A sum of squares for a cluster–Ising model on an infinite comb

Each site has a spin ½ with Pauli matrices X, Y, Z, and a string is a product of these. H is the sum of h over all shifts of the site numbers by multiples of 2. Enclose the ground-state energy per cell, e₀, for
  (a) h = −Z₁X₃Z₄Z₅ − Z₁X₂ − 4X₁X₂ − 2X₁X₃
  (b) h = −Z₁X₃Z₄Z₅ − Z₁X₂ − 2X₁X₂ − X₁X₃

Bounds are rounded outwards (lower ones down, upper ones up). Unless stated otherwise, percentages come from the rounded numbers as printed.

(a) Giving each term its own lowest eigenvalue, e₀ ≥ −8. The aim is to write the energy as a constant plus squares A†A, whose means cannot be negative. H is unchanged by shifts. Average the ground state over them, and write ≃ between operators that then have equal means. In A†A, two strings with real coefficients leave a cross term only if they commute, and a relative factor i reverses that. Take
  A₁ = 9 − 3X₁X₃ − 2Z₃X₄ − 5X₃X₄ − X₃X₅ − 2iY₁X₂X₃Z₄Z₅
    A₁†A₁ = 124 − 54X₁X₃ − 36Z₃X₄ − 90X₃X₄ − 18X₃X₅ + 30X₁X₄ + 6X₁X₅ − 12Z₁X₂Z₄Z₅ + 10X₄X₅ + 20Y₁X₂Y₄Z₅ + 4Y₁X₂Z₄Y₅ ≃ 124 − 72X₁X₃ − 36Z₁X₂ − 90X₁X₂ + 30X₁X₄ + 6X₁X₅ − 12Z₁X₂Z₄Z₅ + 10X₂X₃ + 20Y₁X₂Y₄Z₅ + 4Y₁X₂Z₄Y₅
  A₂ = 6 − 6Z₁X₃Z₄Z₅ − 4X₁X₂ + 5iZ₁Y₄Z₅ + iZ₁Z₄Y₅ − 2X₂X₃
    A₂†A₂ = 118 − 72Z₁X₃Z₄Z₅ − 48X₁X₂ − 24X₂X₃ − 60X₃X₄ − 12X₃X₅ + 24Z₁X₂Z₄Z₅ − 40Y₁X₂Y₄Z₅ − 8Y₁X₂Z₄Y₅ + 16X₁X₃ + 10X₄X₅ ≃ 118 − 72Z₁X₃Z₄Z₅ − 108X₁X₂ − 14X₂X₃ + 4X₁X₃ + 24Z₁X₂Z₄Z₅ − 40Y₁X₂Y₄Z₅ − 8Y₁X₂Z₄Y₅
Let W = 2A₁†A₁ + A₂†A₂, and compare it with the energy term by term:
operator | coefficient in W | in 72h
Z₁X₃Z₄Z₅ | −72 | −72
Z₁X₂ | 2·(−36) = −72 | −72
X₁X₂ | 2·(−90) − 108 = −288 | −288
X₁X₃ | 2·(−72) + 4 = −140 | −144
X₁X₄ | 2·30 = 60 | 0
X₁X₅ | 2·6 = 12 | 0
Z₁X₂Z₄Z₅ | 2·(−12) + 24 = 0 | 0
X₂X₃ | 2·10 − 14 = 6 | 0
Y₁X₂Y₄Z₅ | 2·20 − 40 = 0 | 0
Y₁X₂Z₄Y₅ | 2·4 − 8 = 0 | 0
1 | 2·124 + 118 = 366 | 0
So 72h ≃ W − 366 − 4X₁X₃ − 60X₁X₄ − 12X₁X₅ − 6X₂X₃. As ⟨W⟩ ≥ 0 and no string's mean exceeds 1 in size, e₀ ≥ (−366 − 4 − 60 − 12 − 6)/72 = −56/9 ≥ −6.2223.

For an upper bound, take these blocks side by side (unnormalized, with Z = 1 on ↑), repeated every two sites:
  7|↑⟩ + 6|↓⟩ on site 1, with ⟨X₁⟩ = 84/85, ⟨Z₁⟩ = 13/85
  |↑⟩ + |↓⟩ on site 2, with ⟨X₂⟩ = 1, ⟨Z₂⟩ = 0
A term's mean is the product of its parts' means in the blocks. This gives ⟨h⟩ = −13/85 − 4·(84/85) − 2·(84/85)·(84/85) ≤ −6.0591.

Hence −6.2223 ≤ e₀ ≤ −6.0591, a gap of 2.7% of the trial energy's depth below the spectrum's mean (at 0). A ring of 12 sites gives −6.088 (uncertified). Of the unrounded lower bound's slack in that ring, in shares rounded to add up, the squares in turn hold 78%, 12%, and the leftover terms 10%.

(b) Term by term, e₀ ≥ −5. Average as before. Take
  A₁ = 8 − 2Z₃X₅Z₆Z₇ − 3Z₃X₄ − 3X₃X₄ − 3X₃X₅ − X₂X₃
    A₁² = 96 − 32Z₃X₅Z₆Z₇ − 48Z₃X₄ − 48X₃X₄ − 48X₃X₅ − 16X₂X₃ + 12X₄X₅Z₆Z₇ + 18X₄X₅ + 6X₂X₄ + 6X₂X₅ ≃ 96 − 32Z₁X₃Z₄Z₅ − 48Z₁X₂ − 48X₁X₂ − 48X₁X₃ + 2X₂X₃ + 12X₂X₃Z₄Z₅ + 6X₂X₄ + 6X₂X₅
  A₂ = 2X₁X₂ − 2X₃X₄ − iY₃
    A₂†A₂ = 9 − 8X₁X₂X₃X₄ − 4Z₃X₄ ≃ 9 − 8X₁X₂X₃X₄ − 4Z₁X₂
  A₃ = 4 − 10Z₁X₃Z₄Z₅ + 3Z₁X₂ + 4iZ₁Y₄Z₅ + 6iZ₁X₃Z₄Y₅X₆
    A₃†A₃ = 177 − 80Z₁X₃Z₄Z₅ + 24Z₁X₂ − 60X₂X₃Z₄Z₅ − 80X₃X₄ − 120X₅X₆ + 48X₃X₄X₅X₆ ≃ 177 − 80Z₁X₃Z₄Z₅ + 24Z₁X₂ − 60X₂X₃Z₄Z₅ − 200X₁X₂ + 48X₁X₂X₃X₄
Let W = 5A₁² + 6A₂†A₂ + A₃†A₃:
operator | in W | in 240h
Z₁X₃Z₄Z₅ | 5·(−32) − 80 = −240 | −240
Z₁X₂ | 5·(−48) + 6·(−4) + 24 = −240 | −240
X₁X₂ | 5·(−48) − 200 = −440 | −480
X₁X₃ | 5·(−48) = −240 | −240
X₂X₃ | 5·2 = 10 | 0
X₂X₃Z₄Z₅ | 5·12 − 60 = 0 | 0
X₂X₄ | 5·6 = 30 | 0
X₂X₅ | 5·6 = 30 | 0
X₁X₂X₃X₄ | 6·(−8) + 48 = 0 | 0
1 | 5·96 + 6·9 + 177 = 711 | 0
So 240h ≃ W − 711 − 40X₁X₂ − 10X₂X₃ − 30X₂X₄ − 30X₂X₅. Thus e₀ ≥ (−711 − 40 − 10 − 30 − 30)/240 = −821/240 ≥ −3.4209.

For an upper bound, take these blocks side by side, repeated every two sites:
  4|↑⟩ + 3|↓⟩ on site 1, with ⟨X₁⟩ = 24/25, ⟨Z₁⟩ = 7/25
  |↑⟩ + |↓⟩ on site 2, with ⟨X₂⟩ = 1, ⟨Z₂⟩ = 0
This gives ⟨h⟩ = −7/25 − 2·(24/25) − (24/25)·(24/25) = −3.1216.

Hence −3.4209 ≤ e₀ ≤ −3.1216, a gap of 9.6% of the trial energy's depth below the spectrum's mean (at 0). A ring of 12 sites gives −3.181. The squares hold 41%, 6%, 44%, and the leftover terms 9%.